A one-dimensional cluster ABCD with contact forces

The real line holds one particle A of mass 2, one particle B of mass 5, one particle C of mass 2 and one particle D of mass 5. H = Σpᵢ²/2mᵢ + Σgᵢⱼδ(xᵢ − xⱼ) over six pairs (ħ = 1), where g(AB) = −4, g(AC) = 0, g(AD) = 1, g(BC) = −1, g(BD) = −1 and g(CD) = −3. Is ABCD stable, and where is the bottom E of its spectrum?

Decimal bounds, including those on the margin of stability, are rounded outwards (lower ones down, upper ones up). Percentages come from the printed bounds.

A pair of reduced mass μ has the cusp exp(−κ|x|), with κ = −μg: κ(AB) = 4 × 10/7 = 40/7, κ(AC) = 0 × 1 = 0, κ(AD) = −1 × 10/7 = −10/7, κ(BC) = 1 × 10/7 = 10/7, κ(BD) = 1 × 5/2 = 5/2 and κ(CD) = 3 × 10/7 = 30/7. So AB is bound at −½ × 40/7 × 4 = −80/7, BC is bound at −½ × 10/7 × 1 = −5/7, BD is bound at −½ × 5/2 × 1 = −5/4 and CD is bound at −½ × 30/7 × 3 = −45/7.

Hall–Post: the internal kinetic energy is the sum of the pairs' relative ones with weights (mᵢ + mⱼ)/14, and each weight divides that pair's energy. Dropping the AD repulsion leaves E ≥ −(80/7)/(1/2) − (5/7)/(1/2) − (5/4)/(5/7) − (45/7)/(1/2) = −1089/28 ≥ −38.8929.

Barta: E is at least the least Hψ/ψ of any positive ψ. The product ψ of the six cusps cancels every δ, and decays in each gap at the rate a = Σκ of the pairs spanning it. With vᵢ = −∂ᵢ ln ψ/mᵢ, the twelve orderings up to reflection have
ordering | a | v | Hψ/ψ = −Σ½mv² | probability
ABCD | 30/7, 5/2, 75/14 | −15/7, 5/14, −10/7, 15/14 | −275/28 | 60/241
ABDC | 30/7, 5/2, 40/7 | −15/7, 5/14, −9/14, 20/7 | −395/28 | 225/964
ACBD | 30/7, 10, 75/14 | −15/7, −20/7, 13/14, 15/14 | −3485/196 | 15/241
ACDB | 30/7, 10, 135/14 | −15/7, −20/7, 1/14, 27/14 | −4325/196 | 25/723
ADBC | 30/7, 25/2, 40/7 | −15/7, −23/14, 19/14, 20/7 | −675/28 | 45/964
ADCB | 30/7, 25/2, 135/14 | −15/7, −23/14, 10/7, 27/14 | −635/28 | 20/723
BACD | 135/14, 5/2, 75/14 | −27/14, 25/7, −10/7, 15/14 | −755/28 | 80/723
BADC | 135/14, 5/2, 40/7 | −27/14, 25/7, −9/14, 20/7 | −125/4 | 25/241
BCAD | 135/14, 25/2, 75/14 | −27/14, −10/7, 25/7, 15/14 | −755/28 | 16/723
BDAC | 135/14, 10, 40/7 | −27/14, −1/14, 15/7, 20/7 | −4325/196 | 25/964
CABD | 40/7, 10, 75/14 | −20/7, −15/7, 13/14, 15/14 | −3485/196 | 45/964
CBAD | 40/7, 25/2, 75/14 | −20/7, −19/14, 25/7, 15/14 | −795/28 | 9/241
The least value, in BADC, proves E ≥ −125/4 = −31.2500. The probabilities go as 1/Πa, and averaging gives E ≤ −125815/6748 ≤ −18.6447.

The v need not be a gradient. Squaring ∂ᵢ + mᵢvᵢ proves E ≥ −max Σ½mv² whenever the separation speeds of two neighbours, before and after their exchange, add up to at least −2g: 8 for AB, 0 for AC, −2 for AD, 2 for BC, 2 for BD and 6 for CD. The optimum rounds to this, with v reversed and negated in mirror images.
ordering | v | Σ½mv²
ABCD | −3.51, 0.36, −1.24, 1.53 | 20.03395
ABDC | −3.28, 0.44, −0.3, 2.93 | 20.0523
ACBD | −2.59, −2.74, 0.86, 1.26 | 20.0337
ACDB | −1.84, −2.99, 0.16, 1.76 | 20.1337
ADBC | −1.88, −1.52, 1.22, 2.65 | 20.0539
ADCB | −1.92, −1.58, 1.27, 1.84 | 20.0043
BACD | −1.65, 2.48, −1.66, 1.32 | 20.06825
BADC | −1.47, 2.81, −0.61, 2.41 | 20.0367
BCAD | −1.71, −0.97, 3.17, 0.83 | 20.0223
BDAC | −1.96, 0.2, 1.62, 2.77 | 20.0013
CABD | −2.75, −2.6, 1.15, 0.99 | 20.079
CBAD | −2.36, −1.1, 3.15, 0.79 | 20.07735
In ABDC, for instance, AB has 3.72 + 4.28 = 8 with BADC, BD has −0.74 + 2.74 = 2 with ADBC and DC has 3.23 + 2.77 = 6 with ABCD. Hence E ≥ −20.1337.

For an upper bound, let the rate in a gap depend freely on the two groups that it separates: a = 5.6 for A–BCD, 8.8 for B–ACD, 5.5 for C–ABD, 6.1 for D–ABC, 3.4 for AB–CD, 10.5 for AC–BD and 12 for AD–BC.
ordering | probability, rounded to sum to 1 | v | Σ½mv² | contacts Σga
ABCD | 0.1806 | −2.8, 0.44, −1.35, 1.22 | 13.87 | −22.4 − 3.4 − 18.3 = −44.1
ABDC | 0.2003 | −2.8, 0.44, −0.42, 2.75 | 16.33 | −22.4 − 3.4 − 16.5 = −42.3
ACBD | 0.0585 | −2.8, −2.45, 0.88, 1.22 | 19.50 | −10.5 − 6.1 = −16.6
ACDB | 0.0405 | −2.8, −2.45, 0.34, 1.76 | 21.88 | −31.5 − 8.8 = −40.3
ADBC | 0.0567 | −2.8, −1.28, 1.3, 2.75 | 23.72 | 5.6 − 12 − 5.5 = −11.9
ADCB | 0.0355 | −2.8, −1.28, 1.6, 1.76 | 22.24 | 5.6 − 36 − 8.8 = −39.2
BACD | 0.1149 | −1.76, 2.7, −1.35, 1.22 | 20.58 | −35.2 − 18.3 = −53.5
BADC | 0.1275 | −1.76, 2.7, −0.42, 2.75 | 23.04 | −35.2 + 3.4 − 16.5 = −48.3
BCAD | 0.0326 | −1.76, −1.6, 2.95, 1.22 | 22.73 | −8.8 + 6.1 = −2.7
BDAC | 0.0413 | −1.76, −0.34, 2.5, 2.75 | 21.85 | −8.8 + 10.5 = 1.7
CABD | 0.0595 | −2.75, −2.5, 0.88, 1.22 | 19.47 | −42 − 6.1 = −48.1
CBAD | 0.0521 | −2.75, −1.3, 2.95, 1.22 | 24.21 | −5.5 − 48 + 6.1 = −47.4
The unrounded entries give E ≤ −19.4626, and sums of 3, 8 and 24 such functions give −19.5556, −19.6379 and −19.6655 (0.59 s).

Against E ≤ −19.6655, relative gaps are 98% for Hall–Post, 59% for Barta and 2.0% for the unrounded v, whose bound is −20.0507 (10 ms). Dropping the AD repulsion lowers that to −21.973. Uncertified, the optimum's multipliers (and the trial state) give probability 0.177 (0.190) to ABDC, 0.135 (0.163) to ABCD and 0.158 (0.132) to BADC, the trial state's three likeliest orderings, while ⟨δ⟩ is 5.55 (5.56) for AB, 1.79 (1.86) for AC, 1.36 (1.74) for AD, 2.74 (2.53) for BC, 3.00 (2.88) for BD and 4.51 (4.48) for CD.

The same bound on the fragments gives thresholds of −125/7 for AB + CD, at least −12.2021 for D + ABC, at least −11.6704 for C + ABD, at least −10.1917 for A + BCD, at least −6.4286 for B + ACD, −5/4 for AC + BD and −5/7 for AD + BC. So ABCD is stable, by at least 1.8083 and at most 2.1936, against AB + CD.